The lowest S° level of three bosons on a centre of charge 5, from its neighbours in Z

Three identical spinless bosons of unit mass and charge −1 move around a fixed charge Z = 5. In the continuum and in atomic units, H = Σᵢ(pᵢ²/2 − 5/rᵢ) + Σᵢ<ⱼ 1/rᵢⱼ. The sector S° has L = 0 and odd parity, with multiplets at E₁ ≤ E₂ ≤ …. Separate calculations give lower bounds on E₁ for two other values of the attracting charge Z, and for each a trial state with kinetic energy at most T, ⟨Σ1/rᵢ⟩ at least A and repulsion at most B:
Z | E₁ ≥ | T | A | B
4 | −2.77186 | 2.77185 | 1.52207 | 0.54460
6 | −6.66388 | 6.66387 | 2.36980 | 0.89113
What do these prove about E₁ at Z = 5, with no new integrals?

Bounds are rounded outwards (lower ones down, upper ones up), with square roots rounded up and E₁/Z² down. Gaps come from the printed bounds.

E₁ is a minimum over states, so each row gives an upper bound T − 5A + B. Shrinking all lengths by s makes that s²T − s(5A − B), whose least value is −(5A − B)²/(4T).
From Z = 4: 5A − B = 7.06575, so E₁ ≤ −4.29390 as it stands, and E₁ ≤ −4.50284 at s ≈ 1.2746.
From Z = 6: 5A − B = 10.95787, so E₁ ≤ −4.29400 as it stands, and E₁ ≤ −4.50469 at s ≈ 0.8222.

Without repulsion the sector begins with 2p3p4p and 2p3d4d at −5.29514, so E₁ ≥ −(61/288)Z² ≥ −5.29514. Gaps below are measured from −4.50469, relative to the 0.79045 between these two.

1. In lengths 1/Z, H/Z² has a unit attracting charge and a positive repulsion of strength 1/Z. So E₁/Z² can only rise as Z falls, and E₁ ≥ (5/6)² × (−6.66388) ≥ −4.62770, a gap of 16%.
2. A minimum of linear functions of Z is concave, and lies above its chords. As 5 = (1/2)·4 + (1/2)·6, E₁ ≥ (1/2)(−2.77186) + (1/2)(−6.66388) ≥ −4.71787, a gap of 27%. Even −(61/288)Z² alone would lose (61/288) × 1 × 1 = 0.212 to this chord, against the 0.213 lost here.
3. Likewise E₁/Z² is concave in 1/Z. As 1/5 = (2/5)/4 + (3/5)/6, E₁ ≥ 25[(2/5)(−0.17324125) + (3/5)(−0.18510778)] ≥ −4.50903, a gap of 0.55%.
4. By the dilation above, √(−E₁) is a maximum of the linear functions (ZA − B)/(2√T), so it's convex in Z. Then √(−E₁) ≤ (1/2) × 1.6648904 + (1/2) × 2.5814493, and E₁ ≥ −4.50786, a gap of 0.40%.
5. Its slope never exceeds the limit √(61/288), so Z = 4 alone gives √(−E₁) ≤ 1.6648904 + 1 × 0.4602234, and E₁ ≥ −4.51611, a gap of 1.4%.

Thus −4.50786 ≤ E₁ ≤ −4.50469, by step 4. Uncertified, an interpolation of separate variational energies at Z = 4, 6, 10 and 18 gives E₁ ≈ −4.50593, and step 4 with those energies as inputs gives −4.50784. So of the gap of 0.00317, about 0.00124 is in the borrowed trial state, 0.00191 in the chord and 0.00002 in the given lower bounds.